Casimir bounds for Cr₁₁ as an 11-site fragment of the honeycomb lattice

All 11 sites are Cr³⁺ (s = 3/2). H = Σ J Sᵢ·Sⱼ over 11 bonds (model values, cm⁻¹):
J = 12 on 1–4, 3–5, 4–6, 5–8, 6–7, 6–9, 9–10
J = 10 on 1–2, 3–4, 8–9, 10–11
Bound E₀, the lowest of its 4,194,304 energies, by splitting H into solvable pieces.

Bounds are rounded outwards (lower ones down, upper ones up). Gaps, the slack and its shares come from the printed numbers.

If H is a sum of pieces, E₀ is at least the sum of their lowest eigenvalues. S(A) sums the spins on the sites A, so S(A)² = Σ s(s+1) + 2Σ Sᵢ·Sⱼ. Two such spins of sizes a and b, coupled to c (written a ⊗ b → c), have S(A)·S(B) = [c(c+1) − a(a+1) − b(b+1)]/2. Images are under (1 10)(2 11)(3 8)(4 9).

Minimizing each bond, E₀ ≥ −4×10×(3/2)×(3/2 + 1) − 7×12×(3/2)×(3/2 + 1) = −465. That would need S₄·S(1,3,6) = −3×3.75 = −11.25, below its minimum −8.25.

A star is a site with some of its neighbours. A linear program shares the couplings among stars:
  12 S₆·S(4,7,9) ≥ −12×(3/2)×(9/2 + 1) = −99
  10 S₁·S(2,4) ≥ −10×(3/2)×(3 + 1) = −60; likewise S₁₀·S(9,11)
  8 S₃·S(4,5) ≥ −8×(3/2)×(3 + 1) = −48; likewise S₈·S(5,9)
  2 S₄·S(1,3) ≥ −2×(3/2)×(3 + 1) = −12; likewise S₉·S(8,10)
  4 S₅·S(3,8) ≥ −4×(3/2)×(3 + 1) = −24
Pairs in several pieces get their full J: 10 + 2 = 12 on 1–4; 8 + 2 = 10 on 3–4; 8 + 4 = 12 on 3–5 (and pairs equivalent by symmetry). So E₀ ≥ −99 − 2×60 − 2×48 − 2×12 − 24 = −363.

Any state's mean energy bounds E₀ from above. A collinear state with 2, 4, 5, 7, 9, 11 down satisfies every bond and gives −7×27 − 4×22.5 = −279. In a coupled state Sᵢ acts as gᵢS(A) (projection theorem), with g = 1 at first. Joining A to B adds the energy K times the product S(A)·S(B), where K = Σ J gᵢgⱼ over the bonds between them:
  Align S(2,4) to 3: g = 1/2.
  Align S(3,8) to 3: g = 1/2.
  Align S(7,9) to 3: g = 1/2.
  S₁ with S(2,4), 3/2 ⊗ 3 → 3/2: product (3.75 − 3.75 − 12)/2 = −6, K = 10×(1/2) + 12×(1/2) = 11, energy −66; g scales by (3.75 − 6)/3.75 = −3/5 and 8/5.
  S(1,2,4) with S(7,9), 3/2 ⊗ 3 → 9/2: product (24.75 − 3.75 − 12)/2 = 4.5, K = 0, energy 0; g scales by (3.75 + 4.5)/24.75 = 1/3 and 2/3.
  S(3,8) with S₅, 3 ⊗ 3/2 → 3/2: product (3.75 − 12 − 3.75)/2 = −6, K = 2×12×(1/2) = 12, energy −72; g scales by (12 − 6)/3.75 = 8/5 and −3/5.
  S(3,5,8) with S₆, 3/2 ⊗ 3/2 → 3: product (12 − 3.75 − 3.75)/2 = 2.25, K = 0, energy 0; g scales by 1/2 and 1/2.
  S(1,2,4,7,9) with S(3,5,6,8), 9/2 ⊗ 3 → 3/2: product (3.75 − 24.75 − 12)/2 = −16.5, K = 10×(4/15)×(2/5) + 12×(4/15)×(1/2) + 2×12×(1/3)×(1/2) + 10×(1/3)×(2/5) = 8, energy −132; g scales by (24.75 − 16.5)/3.75 = 11/5 and −6/5.
  S(1…9) with S₁₁, 3/2 ⊗ 3/2 → 3: product (12 − 3.75 − 3.75)/2 = 2.25, K = 0, energy 0; g scales by 1/2 and 1/2.
  S(1…9,11) with S₁₀, 3 ⊗ 3/2 → 3/2: product (3.75 − 12 − 3.75)/2 = −6, K = 12×(11/30) + 10×(1/2) = 9.4, energy −56.4.
So E₀ ≤ −66 − 72 − 132 − 56.4 = −326.4, with S = 3/2.

method | certified E₀ | relative gap to −342.43
11 bonds | ≥ −465.00 | 36%
+ 17 stars | ≥ −363.00 | 6.0%
+ mixtures of S(A)², S(B)², S(A)·S(B) on pairs, ≤ 6 connected sites, stars or bicliques (0.3 s) | ≥ −363.00 | 6.0%
SDP, ⟨O†O⟩ ≥ 0 for O linear in the spins (31 moments, <0.1 s) | ≥ −465.01 | 36%
SDP, O quadratic (827 moments, 0.6 s) | ≥ −344.48 | 0.60%
collinear | ≤ −279.00 | 19%
coupled | ≤ −326.40 | 4.7%
matrix-product state (80 multiplets kept, S = 3/2, 2 s) | ≤ −342.43 | 0

Uncertified ⟨Sᵢ·Sⱼ⟩, averaged over images, in the matrix-product state (coupled state in brackets): −3.16 (−3.00) on 1–2, −2.61 (−2.60) on 1–4, −2.62 (−1.98) on 3–4, −2.91 (−3.00) on 3–5, −2.46 (−2.48) on 4–6, −2.95 (−2.75) on 6–7. The last split's slack, −342.43 + 363 = 20.57, divides among its pieces by how far their means in that state (from unrounded correlations) exceed their minima:
piece | mean | minimum | share with images
8 S₃·S(4,5) | −44.2 | −48 | 37%
10 S₁·S(2,4) | −57.7 | −60 | 22%
12 S₆·S(4,7,9) | −94.44 | −99 | 22%
2 S₄·S(1,3) | −10.47 | −12 | 15%
4 S₅·S(3,8) | −23.24 | −24 | 4%